Two equal rooms joined by two doors

The hard box 0 < x < 10, 0 < y < 5 has a thin hard wall at x = 5, open for 1 < y < 2 and 3 < y < 4. Bound the lowest levels of the continuum −∇².

Bounds, including those on the lowest level's shift, are rounded outwards (lower ones down, upper ones up). Gaps and the shift come from the printed numbers.

Without the wall, the first levels are π²/20 = 0.4935 and 2π²/25 = 0.789568. With the doors shut, the first is 2π²/25 = 0.789568. At energy E, the mode sin qy with q = mπ/5 has κ = √(q² − E), and with unit value at the wall and zero at both ends, its slope drops there by D = 2κ coth 5κ.

Weinstein's method lowers the levels by relaxing ψ = 0 on the wall to the single condition ∫gψ dy = 0. Take g = 2 on (0, 0.75), 9 on (0.75, 1), 12 on (2, 2.25), 7 on (2.25, 2.75), 12 on (2.75, 3), 9 on (4, 4.25) and 2 on (4.25, 5), so that G = ∫g sin qy dy = [2 + 7 cos(3q/4) − 9 cos(q) + 12 cos(2q) − 5 cos(9q/4) + 5 cos(11q/4) − 12 cos(3q) + 9 cos(4q) − 7 cos(17q/4) − 2 cos(5q)]/q. At E = 0.749:

m | κ | D | G | G²/D ≤
1 | 0.59516i | −7.114 | 12.357 | −21.46
3 | 1.6745 | 3.349 | −1.6574 | 0.83
5 | 3.020 | 6.040 | 9.240 | 14.14
7 | 4.312 | 8.624 | −3.359 | 1.31
9 | 5.588 | 11.18 | −3.427 | 1.06
11 | 6.857 | 13.71 | 1.893 | 0.27
13 | 8.122 | 16.24 | −0.604 | 0.03
15 | 9.385 | 18.77 | 6.681 | 2.38
17 | 10.646 | 21.29 | −1.553 | 0.12
19 | 11.907 | 23.81 | −1.177 | 0.06

The modes that the table skips have G = 0. The later terms add at most 0.88, for a total of at most −0.38. A negative total means that the constraint removes the one level below E, so λ₁ ≥ 0.749. From above, let ψ solve −∇²ψ = Eψ in each room. Across the doors it is piecewise linear, with 0 at the ends and 1 at 1.5 and 1 at 3.5. Its transform is F = [−2 sin(q) + 4 sin(3q/2) − 2 sin(2q) − 2 sin(3q) + 4 sin(7q/2) − 2 sin(4q)]/q². At E = 0.765:

m | κ | D | F | F²D ≤
1 | 0.608454i | −12.212 | 0.8024 | −7.862
3 | 1.6697 | 3.339 | 0.2868 | 0.275
5 | 3.017384 | 6.03477 | −0.81057 | 3.965
7 | 4.3104 | 8.621 | 0.2029 | 0.355
9 | 5.587 | 11.17 | 0.395 | 1.743
11 | 6.856 | 13.712 | −0.26435 | 0.959
13 | 8.121 | 16.24 | −0.059 | 0.057
15 | 9.384 | 18.77 | 0.090 | 0.153
17 | 10.646 | 21.29 | −0.009 | 0.002
19 | 11.906 | 23.81 | −0.002 | 0.001

The modes that the table skips have F = 0. The later terms add at most 0.210, for a total of at most −0.142. This has the sign of ∫|∇ψ|² − Eψ², so λ₁ ≤ 0.765. With several functions of each kind the sums become matrices, whose negative eigenvalues count the levels. The first row below starts afresh, with a constant g on each piece of wall and a single hat function in each door, and later rows subdivide these, most finely near the wall's tips. Levels that the first row already fixes to within 0.05% are left out.

functions g, ψ | λ₁ | λ₃ | λ₄ | λ₁'s gap/shift | time
3, 2 | 0.740 to 0.765 | 1.773 to 1.871 | 1.854 to 1.937 | 71% | 0.1 s
10, 6 | 0.7500 to 0.7590 | 1.811 to 1.848 | 1.912 to 1.928 | 26% | 0.2 s
20, 14 | 0.7530 to 0.7554 | 1.824 to 1.834 | 1.918 to 1.922 | 6.8% | 0.2 s
44, 34 | 0.75409 to 0.75427 | 1.828 to 1.830 | 1.919 to 1.921 | 0.51% | 0.4 s

The shift of λ₁ from the shut room is 0.03529 to 0.03548, and the table divides by the first. This shift is also the splitting from the lowest odd state, since that ignores the doors.